Stability against breakup of charges (+2, −2, −2, +3, −1) of masses (10, 10, 10, 2, 1)

Five point charges move in continuous three-dimensional space, with H = Σ pᵢ²/2mᵢ + Σᵢ<ⱼ qᵢqⱼ/rᵢⱼ and ħ = 1. Particles 1 to 5 have charges +2, −2, −2, +3, −1 and masses 10, 10, 10, 2, 1. E is the bottom of the spectrum, at zero total momentum, with identical particles symmetric in space. Labels such as 12 name groups of particles. Is there a bound state, and by how much?

All bounds are rounded outwards (lower ones down, upper ones up), with T rounded up. Percentages come from the printed numbers and, except the first trial function's, are rounded down.

By the HVZ theorem the continuum starts at the lowest breakup into two fragments. A trial energy proves binding only against lower bounds on those. A fragment with no attraction counts as 0, and a pair with attraction −g/r and ν = 1/mᵢ + 1/mⱼ has −g²/(2ν). Triples are bounded below by a verified local energy (Barta) or by their pairs, and quadruples by a splitting into triples. Upper bounds come from Gaussians or from their own breakups. Rounded outwards:
12, 13: g = 4, ν = 0.2, energy −40
15: g = 2, ν = 1.1, energy [−1.819, −1.818]
24, 34: g = 6, ν = 0.6, energy −30
45: g = 3, ν = 1.5, energy −3
123: [−42.300, −41.920], at least 4.8% below its pair 12
124, 134: [−40.055, −40.000], not shown to be below its pair 12
125, 135: [−40.063, −40.000], not shown to be below its pair 12
145: [−3.006, −3.000], not shown to be below its pair 45
234: [−41.678, −41.592], at least 38% below its pair 24
245, 345: [−30.523, −30.456], at least 1.5% below its pair 24
1234: [−84.319, −72.451]
1235: [−42.931, −41.920]
1245, 1345: [−43.662, −43.000]
2345: [−42.048, −41.592]

The breakups, up to symmetry, are:
fragments | their charges | energy
1234 + 5 | +1, −1 | [−84.319, −72.451]
245 + 13 | 0, 0 | [−70.523, −70.456]
125 + 34 | −1, +1 | [−70.063, −70.000]
123 + 45 | −2, +2 | [−45.300, −44.920]
234 + 15 | −1, +1 | [−43.497, −43.410]
1245 + 3 | +2, −2 | [−43.662, −43.000]
1235 + 4 | −3, +3 | [−42.931, −41.920]
2345 + 1 | −2, +2 | [−42.048, −41.592]
124 + 35 | +3, −3 | [−40.055, −40.000]
145 + 23 | +4, −4 | [−3.006, −3.000]
235 + 14 | −5, +5 | 0
The lowest is 1234 + 5. If the lowest breakup has oppositely charged fragments, their 1/r tail binds them. So it's enough to get below the breakups whose fragments aren't oppositely charged, which lie at or above −70.523 (245 + 13). The fragments 1234 + 5 already do, so the system is bound whatever a trial function gives.

A first trial function is exp(−Σ aᵢⱼrᵢⱼ²), with a₁₂ = a₁₃ = 52, a₁₅ = 0.19, a₂₄ = a₃₄ = 11, a₄₅ = 0.031 and the rest zero. Its kinetic energy is (3/2)Σaν ≈ (3/2)(2 × 52 × 0.2 + 0.19 × 1.1 + 2 × 11 × 0.6 + 0.031 × 1.5) ≈ 51.4. Each ⟨1/r⟩ is √(8/(πΩ)), where Ω is the pair's resistance in a network of conductances aᵢⱼ: Ω₁₂ = Ω₁₃ = 0.01755, Ω₁₄ = 0.05499, Ω₁₅ = 4.526, Ω₂₃ = 0.03175, Ω₂₄ = Ω₃₄ = 0.05334, Ω₂₅ = Ω₃₅ = 4.541, Ω₄₅ = 4.566. The potential energy is −8 × 12.05 + 6 × 6.805 − 2 × 0.7501 + 4 × 8.956 − 12 × 6.909 + 4 × 0.7488 − 3 × 0.7468 ≈ −103.4. The total, about −52.0, is 38% short of −84.319.

Sums of such Gaussians, symmetrized and with every aᵢⱼ locally optimized as a random search adds terms, under a growing cap on their widths, give in ball arithmetic the upper bounds U. Margins are relative, and rounded down.
Gaussians | U | margin below −84.319 | below −72.451 (no proof) | seconds
1 | −60.0 | −28.9% | −17.2% | 0.02
4 | −69.4 | −17.7% | −4.22% | 0.09
12 | −72.1 | −14.5% | −0.485% | 0.5
35 | −72.790 | −13.7% | 0.467% | 1.5
100 | −72.909 | −13.6% | 0.632% | 5.5
300 | −72.932 | −13.6% | 0.663% | 26

The system is bound, as argued above. But U doesn't get below −84.319, so no least binding energy is proved. A separate splitting of H into triples gives E ≥ −87.70, so the binding energy is at most 15.3.

In the last trial state (⟨1/r⟩ is rounded so as to raise the energy, and ⟨r⟩ is uncertified):
pairs | qᵢqⱼ | ⟨1/r⟩ | ⟨r⟩ | ⟨r⟩ of the pair alone
12, 13 | −4 | 13.921 | 0.126 | 0.0750
14 | +6 | 6.0135 | 0.220 | –
15 | −2 | 0.93715 | 1.57 | 0.825
23 | +4 | 7.2711 | 0.181 | –
24, 34 | −6 | 8.2250 | 0.184 | 0.150
25, 35 | +2 | 0.93535 | 1.57 | –
45 | −3 | 0.94170 | 1.57 | 0.750
Its potential energy is thus V ≤ −145.86, and its kinetic energy is found to be T ≤ 198.49/m₁ + 133.44/m₂ + 133.44/m₃ + 51.891/m₄ + 0.45309/m₅. For other masses the same state, best dilated, gives E ≤ −V²/(4T). That proves binding if it's below each breakup whose fragments don't have opposite charges, since a 1/r tail binds any that do. For a fragment of three or more, lighter particles keep the lower bound, and ones f times as heavy at worst multiply it by f. For example:
change | T | E ≤ | those breakups ≥ | verdict
m₁ × 0.8 | 77.898 | −68.27 | −66.08 (12 + 345) | bound
m₁ × 1.25 | 68.966 | −77.12 | −74.97 (12 + 345) | bound
m₂ × 0.8 | 76.272 | −69.73 | −70.53 (13 + 245) | undecided
m₂ × 1.25 | 70.267 | −75.69 | −78.16 (13 + 245) | undecided
m₄ × 0.8 | 79.422 | −66.96 | −70.53 (12 + 345) | undecided
m₄ × 1.25 | 67.747 | −78.50 | −78.16 (12 + 345) | bound
m₂ and m₃ × 0.8 | 79.608 | −66.81 | −66.08 (12 + 345) | bound
m₂ and m₃ × 1.25 | 67.598 | −78.68 | −82.60 (12 + 345) | undecided